Eleven strictly correlated electrons in a Gaussian cloud with a super-Gaussian core

In continuous three-dimensional space, eleven electrons have a density ρ that is the sum of a part ∝ exp(−r³), holding 1, and a part ∝ exp(−r²/4), holding 10. Pairs at distance d repel with w = 1/d. V is the least mean repulsion of any plan, a joint distribution of the 11 positions with density ρ.

Bounds on V are rounded outwards (lower ones down, upper ones up), and percentages come from the printed numbers unless stated otherwise.

A first bound uses only ∫r²ρ ≈ 1·0.903 + 10·6 ≈ 60.9. As Σ_{i<j} d² = 11Σ|r_i|² − |Σr_i|², the mean d² of the 55 pairs is at most (1/5)·60.9 ≈ 12.2, and since w is falling and convex in d², V is at least 55 times w at that d²: V ≥ 15.7.

Upper bounds. The mean number N(r) within r is 1, 2, … at r = 0.858, 1.16, 1.43, 1.69, 1.93, 2.18, 2.43, 2.71, 3.05, 3.54. Cut ρ into 2200 thin shells of equal weight, deal them into 200 equally likely configurations, optimize each one's angles and rotate it at random. Placing electrons at N(r) = t, 1 + t, 2 + t, … for 0 < t < 1 gives V ≤ 19.2034, the zigzag t, 2 − t, 2 + t, 4 − t, 4 + t, … gives 19.1573, and annealing the deal gives 19.1492 (9 s).

Lower bounds. Suppose w ≥ g = u(r) + u(r′) + Σ_{l≤L} K_l(r, r′) P_l(cos θ) at all radii and mutual angles θ, where each kernel K_l is positive semidefinite. Summed over all pairs and self-pairs, its term is a sum of squared multipole moments, which average at least those of ρ (zero for l > 0). So V ≥ 10∫ρu + ½∬ρρK₀ − ½Σ∫ρK_l(r, r). A semidefinite program finds g in 20 radial splines, and interval arithmetic checks it everywhere, lowering it slightly where needed. Gaps to the best plan are relative to its repulsion:
L | unknowns | V ≥ | gap | time | g at r = r′ = 2.1
0 | 210 | 14.4045 | 25% | 5 s | 0.238
1 | 420 | 18.3468 | 4.2% | 10 s | 0.335 + 0.137 cos θ
2 | 630 | 18.9656 | 0.96% | 11 s | 0.364 + 0.184 cos θ + 0.058 P₂
3 | 840 | 19.1235 | 0.13% | 12 s | 0.382 + 0.216 cos θ + 0.094 P₂ + 0.027 P₃
4 | 1050 | no gain | 0.13% | 16 s | 0.382 + 0.216 cos θ + 0.094 P₂ + 0.027 P₃
Terms of g under 0.0005 in size are left out.

So 19.1235 ≤ V ≤ 19.1492. What follows is uncertified. In the best plan, multipole fluctuations account for 4% of the unrounded gap (l = 1), 10% (l = 2) and 4% (l = 3). The rest is any other l, w − g on the plan's pairs, and discretization.

The bound's derivative approximates the Kantorovich potential v = δV/δρ; a trap −v would balance the repulsion. The last three columns are averages over the best plan, for an electron at r and for the count within r:
r | N(r) | ρ | v − v(4.4) | r² × outward force | distance to nearest neighbour | count's variance
0.48 | 0.21 | 0.43 | 3.15 | 0.14 | 1.6 | 0.16
0.7 | 0.59 | 0.37 | 2.99 | 0.39 | 1.6 | 0.24
1.1 | 1.78 | 0.23 | 2.61 | 1.25 | 1.6 | 0.36
1.4 | 2.87 | 0.15 | 2.29 | 2.14 | 1.6 | 0.50
1.7 | 4.04 | 0.11 | 1.97 | 3.11 | 1.7 | 0.38
1.9 | 4.86 | 0.091 | 1.76 | 3.74 | 1.8 | 0.28
2.2 | 6.10 | 0.067 | 1.46 | 4.65 | 2.0 | 0.75
2.5 | 7.27 | 0.047 | 1.19 | 5.44 | 2.2 | 1.66
2.8 | 8.30 | 0.032 | 0.940 | 6.12 | 2.4 | 0.78
3.2 | 9.37 | 0.017 | 0.650 | 6.86 | 2.6 | 0.42
3.8 | 10.35 | 0.0061 | 0.289 | 7.69 | 3.1 | 0.65
4.4 | 10.79 | 0.0018 | 0 | 8.27 | 3.3 | 0.17

How closely the rounded series for g follow w at r = r′ = 2.1:
θ | w | L = 1 | L = 2 | L = 3
15° | 1.824 | 0.467 | 0.594 | 0.697
30° | 0.920 | 0.454 | 0.560 | 0.637
45° | 0.622 | 0.432 | 0.509 | 0.553
60° | 0.476 | 0.404 | 0.449 | 0.466
75° | 0.391 | 0.370 | 0.388 | 0.391
90° | 0.337 | 0.335 | 0.335 | 0.335
105° | 0.300 | 0.300 | 0.293 | 0.298
120° | 0.275 | 0.267 | 0.265 | 0.274
150° | 0.246 | 0.216 | 0.241 | 0.245
180° | 0.238 | 0.198 | 0.238 | 0.233

Each program's dual is a relaxed pair distribution. In any plan 11 + 2⟨Σ_{i<j} P_l(cos θ)⟩ is a mean square, but these distributions need to keep it nonnegative only for l ≤ L:
l | L = 1 | L = 2 | L = 3 | plan
1 | 0.3 | 0.02 | 0.04 | 0.03
2 | −40 | 1.7 | 1.3 | 1.2
3 | 25 | −28 | 2.4 | 2.0
4 | 44 | 50 | 1.5 | 4
5 | −5 | −0.9 | 34 | 35
6 | −10 | 28 | 8 | 10

Some of the plan's configurations, as radii and angles from the outermost, with their repulsion before rounding:
4.4 at 0°, 3.9 at 92°, 2.3 at 128°, 2.3 at 85°, 2.3 at 85°, 1.9 at 136°, 1.9 at 136°, 1.4 at 40°, 1.4 at 61°, 1.4 at 61°, 0.38 at 148°: repulsion 19.1
3.7 at 0°, 3.7 at 83°, 2.9 at 110°, 2.7 at 136°, 2.0 at 72°, 2.0 at 119°, 1.7 at 138°, 1.6 at 59°, 1.4 at 66°, 1.1 at 48°, 0.55 at 140°: repulsion 19.2
3.4 at 0°, 3.0 at 92°, 3.0 at 97°, 2.8 at 78°, 2.4 at 140°, 2.4 at 134°, 1.7 at 67°, 1.5 at 63°, 1.1 at 139°, 1.1 at 45°, 0.66 at 102°: repulsion 19.2
4.3 at 0°, 3.5 at 88°, 2.6 at 97°, 2.5 at 91°, 2.2 at 146°, 2.1 at 137°, 1.9 at 71°, 1.7 at 63°, 1.2 at 27°, 0.90 at 92°, 0.75 at 133°: repulsion 19.1
3.3 at 0°, 3.2 at 81°, 2.7 at 90°, 2.7 at 88°, 2.6 at 141°, 2.5 at 137°, 1.7 at 69°, 1.6 at 66°, 1.1 at 139°, 0.94 at 35°, 0.82 at 110°: repulsion 19.3